The terms of spin 5/2 of g⁹ with Coulomb repulsion on a sphere: a test of Hund's first rule by pair counting

Nine electrons occupy the 18 states of one l = 4 shell, without spin–orbit coupling. With n_λ the number of pairs of orbital angular momentum λ,
H = 100 n₀ + 17 n₁ + 20 n₂ − 7 n₃ − n₄ − 17 n₅ − 6 n₆ − 18 n₇ + 20 n₈,
scaled and rounded from Coulomb repulsion on a sphere's surface, less its monopole part. Bound E, the lowest of the 95 terms of spin 5/2, and compare it with the term that Hund's rules pick.

Bounds are rounded outwards (lower ones down, upper ones up), and the certificate's collected terms down. Gaps and percentages come from the printed numbers.

Hund's term ¹⁰S occurs once and contains the determinant with m = 4, …, −4 up. That has n₁ = 3, n₃ = 7, n₅ = 11 and n₇ = 15, so E(¹⁰S) = −455. Likewise m = 4, 3, 2, 1, 0, −1, −2 up and m = 4, 3 down is a ⁶T state with n₁ = 107/60, n₂ = 17/44, n₃ ≈ 4.60, n₄ = 31/26, n₅ ≈ 8.01, n₆ = 53/20, n₇ ≈ 13.61 and n₈ ≈ 3.77, so, from the unrounded numbers, E ≤ −316.8.

Minimizing ⟨H⟩ over mean n_λ ≥ 0, under conditions that every state obeys, bounds E from below. Of the 36 pairs, spin 5/2 makes Y = n₁ + n₃ + n₅ + n₇ = S(S + 1)/2 + 3·9·7/8 = 28 triplets. So E ≥ −552.0, at n₆ = 8 and n₇ = 28. The squares of the charge and spin multipoles of rank k ≤ 8 can't be negative: G_k = 9 + 2 Σ R_k n_λ ≥ 0 and G′_k = 27 + 2 (Σ_(λ odd) − 3 Σ_(λ even)) R_k n_λ ≥ 0, with the 6j symbol R_k = 9(−1)^λ{4 4 λ; 4 4 k}. With v particles unpaired (the seniority), the quasi-spin Casimir gives n₀ = (9 − v)(11 − v)/36. The levels divide into 12 with v = 5, 46 with v = 7 and 37 with v = 9, so n₀ ≤ 2/3.

Each step imposes the violated condition that raises the bound most. Only the closest runners-up are named, and bounds come from the unrounded minima.
1. G₂ = 9 + (1540 n₀ + 1309 n₁ + 883 n₂ + 334 n₃ − 230 n₄ − 665 n₅ − 791 n₆ − 392 n₇ + 784 n₈)/770 is −13.5 there. Imposing G₂ ≥ 0 gives E ≥ −422.9, at n₃ ≈ 8.107, n₄ = 8 and n₇ ≈ 19.893. In its place, G₃ (which was −22) would give −538.8, G′₄ (which was −12) would give −543.1 and G₄ (which was −7.2) would give −546.8.
2. G₄ = 9 + (2002 n₀ + 1001 n₁ − 299 n₂ − 949 n₃ − 467 n₄ + 581 n₅ + 721 n₆ − 784 n₇ + 196 n₈)/1001 is −18.0 there. Imposing G₄ ≥ 0 gives E ≥ −357.3, at n₃ ≈ 17.04, n₅ ≈ 7.32, n₆ = 8 and n₇ ≈ 3.64. In its place, G′₃ (which was −12) would give −414.4 and G′₇ (which was −0.41) would give −422.2.
3. G₁ = 9 − (20 n₀ + 19 n₁ + 17 n₂ + 14 n₃ + 10 n₄ + 5 n₅ − n₆ − 8 n₇ − 16 n₈)/10 is −14.8 there. Imposing G₁ ≥ 0 gives E ≥ −355.6, at n₁ = 37/15, n₃ ≈ 9.715, n₅ = 125/39, n₆ = 8 and n₇ ≈ 12.613. In its place, G₇ (which was −10) would give −355.7.
4. G₃ = 9 − (770 n₀ + 539 n₁ + 167 n₂ − 191 n₃ − 365 n₄ − 245 n₅ + 119 n₆ + 392 n₇ − 196 n₈)/385 is −2.91 there. Imposing G₃ ≥ 0 gives E ≥ −354.5, at n₁ = 29/15, n₃ ≈ 10.17, n₅ ≈ 4.16, n₆ = 112/15, n₇ ≈ 11.74 and n₈ = 8/15. In its place, G′₄ (which was −5.0) would give −354.8.
5. G′₄ = 27 − (6006 n₀ − 1001 n₁ − 897 n₂ + 949 n₃ − 1401 n₄ − 581 n₅ + 2163 n₆ + 784 n₇ + 588 n₈)/1001 is −3.9 there. Imposing G′₄ ≥ 0 gives E ≥ −354.0, at n₁ ≈ 2.17, n₃ ≈ 9.22, n₄ ≈ 0.860, n₅ ≈ 4.46, n₆ ≈ 6.68, n₇ ≈ 12.15 and n₈ ≈ 0.461. In its place, G₇ (which was −0.74) would give −354.3.
Now all 17 hold. For a certificate, subtract the conditions with rounded multipliers, collect terms, and give all 36 pairs the lowest coefficient:
H ≥ H − 13.13 G₂ − 4.116 G₄ − 0.5405 G₁ − 0.3373 G₃ − 0.1374 G′₄ + 12.94 (Y − 28)
≥ −529.144 + 68.088 n₀ + 4.864 n₁ + 7.114 n₂ + 4.866 n₃ + 4.870 n₄ + 4.866 n₅ + 4.870 n₆ + 4.866 n₇ + 4.869 n₈
≥ −529.144 + 36·4.864 ≥ −354.1. The unrounded certificate, which isn't printed, proves the stronger −354.0.

The best S = 5/2 vector in 104 determinants, with n_λ ≈ 0, 1.78, 0.39, 4.60, 1.19, 8.01, 2.65, 13.61, 3.77, gives E ≤ −316.8. Its excess of 37.3 over −354.1 comes from the certificate's terms (multiplier times value in the unrounded state), led by 13.13·1.39 for G₂ (49%), 4.116·2.38 for G₄ (26%), 0.5405·10.5 for G₁ (15%), 0.1374·12.5 for G′₄ (5%) and 2.25·0.386 for n₂ (2%). The linear program (3 ms) leaves a gap of 27% of 138.2, that vector's distance to ¹⁰S. For O cubic in the fermion operators, O†O + OO† ≥ 0 has no three-body part. These T1 and T2 conditions (0.2 s) raise the bound to −332.1 (gap 11%).
So 122.9 ≤ E − E(¹⁰S) ≤ 138.2, with the lower bound from the run with T1 and T2, whose own certificate isn't printed. The terms of spin 5/2 obey Hund's first rule, as is proved from step 1 on.

Lower and upper bounds on the lowest term of each spin, measured from ¹⁰S:
S | how many | linear program | + T1, T2 | at most
9/2 | 1 | 0.0 | 0.0 | 0.0
7/2 | 8 | 56.6 | 69.1 | 79.9
5/2 | 95 | 101.0 | 122.9 | 138.2
3/2 | 396 | 133.4 | 161.4 | 176.3
1/2 | 570 | 152.8 | 184.4 | 199.7
The ground state has S = 9/2, and a change of spin costs at least 69.1.